When does the finite-range well (1 − √r)²/√r first bind in two dimensions, |m| = 1? Pointwise and averaged bounds

Take H = −∇² − g v(r) (ħ = 1, mass ½) in the continuum in two dimensions, with v(r) = (1 − √r)²/√r for r < 1 and v = 0 beyond. Bound states with |m| = 1 appear at g = g₁, g₂, …. Write the radial function at zero energy as r f, and bound g₁ by iterating from f₀ = 1 − 2r/3. Compare the start 1 − r²/2, and the case of |m| = 2.

Bounds are rounded outwards (lower ones down, upper ones up), and Temple's parameter ρ is rounded down. Errors and gaps come from the printed numbers.

Let h = Gf be the bounded solution of −h″ − 3h′/r = v f on r ≤ 1 with h′(1) = −2h(1), which joins on to the radial function 1/r outside. G has a positive kernel and eigenvalues 1/gⱼ, so g₁ lies between the extremes of f/Gf for any positive f (Collatz–Wielandt). Put fₙ₊₁ = Gfₙ.

v f₀ = 1/√r − 2 + √r/3 + 4r/3 − 2r^(3/2)/3
f₁ = 17/630 − 4r^(3/2)/21 + r²/4 − 4r^(5/2)/135 − 4r³/45 + 8r^(7/2)/231
f₀/f₁ has an interior minimum just above 37 at r ≈ 0.0052, and has its maximum (1/3)/(109/41580) = 13860/109 ≈ 127.16 at r = 1.
v f₁ = 17/(630√r) − 17/315 + 17√r/630 − 4r/21 + 53r^(3/2)/84 − 1361r²/1890 + 119r^(5/2)/540 + 380r³/2079 − 548r^(7/2)/3465 + 8r⁴/231
f₂ = 316009/576298800 − 34r^(3/2)/6615 + 17r²/2520 − 34r^(5/2)/14175 + 4r³/315 − 53r^(7/2)/1617 + 1361r⁴/45360 − 119r^(9/2)/15795 − 76r⁵/14553 + 2192r^(11/2)/571725 − r⁶/1386
f₁/f₂ has its minimum (17/630)/(316009/576298800) = 15550920/316009 ≈ 49.210 at r = 0, and has its maximum (109/41580)/(241/6306300) = 49595/723 ≈ 68.596 at r = 1. Then f₃ and f₄ are found in the same way, but not written out.

G is symmetric, so aᵢ₊ⱼ = ∫₀¹ r³ v fᵢ fⱼ dr depends only on i + j, and each aₖ/aₖ₊₁ is a Rayleigh quotient above g₁.
a₀ = 2/7 − 1/2 − 2/27 + 8/15 − 16/99 − 4/27 + 8/117 = 323/90090 ≈ 0.003585304
a₁ = 79411/1447295850 ≈ 0.00005486853, a₀/a₁ = 5188995/79411 ≈ 65.34353
a₂ ≈ 9.033527×10⁻⁷, a₁/a₂ ≈ 60.73877
a₃ ≈ 1.517782×10⁻⁸, a₂/a₃ ≈ 59.51795
a₄ ≈ 2.566188×10⁻¹⁰, a₃/a₄ ≈ 59.14539

Temple's inequality needs a number ρ ≤ g₂. Here Tr G = ∫₀¹ r v dr/2 = 1/30 ≈ 0.033333, so g₁ ≤ a₁/a₂ ≤ 60.74 gives g₂ ≥ 1/(1/30 − 1/60.74) ≥ 59.2. Likewise Tr G² = 53/158760 ≈ 0.00033384 gives g₂ ≥ 126. With ρ = 126, g₁ ≥ (ρaₖ₊₁ − aₖ)/(ρaₖ₊₂ − aₖ₊₁) if the numerator is positive, and k = 0 gives about 0.00332813/0.0000589539. The row for fₙ gives the extremes of fₙ₋₁/fₙ, and then Temple's lower and Rayleigh's upper bound from the unrounded moments up to a₂ₙ, each pair with its relative gap.

iterate | least ratio | greatest | gap/g₁ | Temple | Rayleigh | gap/g₁
f₁ | 37.0 | 127.2 | 153% | 56.4 | 60.8 | 7.5%
f₂ | 49.2 | 68.6 | 33% | 58.81 | 59.15 | 0.58%
f₃ | 55.0 | 61.5 | 11% | 58.950 | 58.986 | 0.061%
f₄ | 57.5 | 59.74 | 3.8% | 58.9635 | 58.9675 | 0.0068%

A validated node count gives 58.96517 < g₁ < 58.96518, and g₂ ≈ 174.2. Measured from the middle of that interval, the last step divided the least ratio's error by 2.7 and Rayleigh's by 9.0. Knowing g₂ ≥ 174 would raise Temple's bound at f₂ to 58.953, and cut its error from 0.26% to 0.021%.

Starting instead from f₀ = 1 − r²/2:
v f₀ = 1/√r − 2 + √r − r^(3/2)/2 + r² − r^(5/2)/2
f₁ = 79/2520 − 4r^(3/2)/21 + r²/4 − 4r^(5/2)/45 + 2r^(7/2)/77 − r⁴/24 + 2r^(9/2)/117
f₀/f₁ has its minimum 1/(79/2520) = 2520/79 ≈ 31.899 at r = 0, and has its maximum (1/2)/(61/18018) = 9009/61 ≈ 147.69 at r = 1. Then f₂ is found in the same way, but not written out.
a₀ = 2/7 − 1/2 + 2/9 − 2/11 + 1/3 − 2/13 + 1/30 − 1/16 + 1/34 = 71683/12252240 ≈ 0.005850604
a₁ = 113783/1333266480 ≈ 0.00008534153, a₀/a₁ = 85804551/1251613 ≈ 68.55518
a₂ ≈ 1.3860564×10⁻⁶, a₁/a₂ ≈ 61.57147
So a₁/a₂ gives g₁ ≤ 61.6, an error of 4.5% instead of 3.1%, and f₁/f₂ lies between 47.2 and 70.9, a gap of 40% instead of 33%.

For |m| = 2, the radial function is r²f, −h″ − 5h′/r = v f with h′(1) = −4h(1), and aᵢ₊ⱼ = ∫₀¹ r⁵ v fᵢ fⱼ dr. From f₀ = 1 − 4r/5:
v f₀ = 1/√r − 2 + √r/5 + 8r/5 − 4r^(3/2)/5
f₁ = 9/700 − 4r^(3/2)/33 + r²/6 − 4r^(5/2)/325 − 8r³/105 + 16r^(7/2)/525
f₀/f₁ has an interior minimum just above 77 at r ≈ 0.0041, and has its maximum (1/5)/(29/100100) = 20020/29 ≈ 690.34 at r = 1.
v f₁ = 9/(700√r) − 9/350 + 9√r/700 − 4r/33 + 9r^(3/2)/22 − 1669r²/3575 + 1571r^(5/2)/13650 + 388r³/2275 − 24r^(7/2)/175 + 16r⁴/525
f₂ = 3061/27027000 − 3r^(3/2)/1925 + 3r²/1400 − 9r^(5/2)/11375 + 4r³/693 − 6r^(7/2)/385 + 1669r⁴/114400 − 3142r^(9/2)/1044225 − 388r⁵/102375 + 96r^(11/2)/36575 − 4r⁶/7875
f₁/f₂ has its minimum (9/700)/(3061/27027000) = 347490/3061 ≈ 113.52 at r = 0, and has its maximum (29/100100)/(12853/11639628000) = 3372120/12853 ≈ 262.36 at r = 1.
a₀ = 2/11 − 1/3 − 6/65 + 16/35 − 16/125 − 4/25 + 32/425 = 3919/6381375 ≈ 0.0006141310
a₁ ≈ 2.593377×10⁻⁶, a₀/a₁ = 62547240/264127 ≈ 236.8074
a₂ ≈ 1.307531×10⁻⁸, a₁/a₂ ≈ 198.3415
a₃ ≈ 7.059465×10⁻¹¹, a₂/a₃ ≈ 185.2167
a₄ ≈ 3.926500×10⁻¹³, a₃/a₄ ≈ 179.7903
Tr G³ = 5081/23360937600 ≈ 2.1750×10⁻⁷ and g₁ ≤ a₁/a₂ ≤ 198.4 allow ρ = 223. Temple's quotient at f₂ is about (2.66730×10⁻⁹)/(1.69663×10⁻¹¹), so the moments give 157 ≤ g₁ ≤ 179.8, while f₁/f₂ lies between 113 and 263. These gaps are 13% and 86% of the node count's g₁ ≈ 175.1.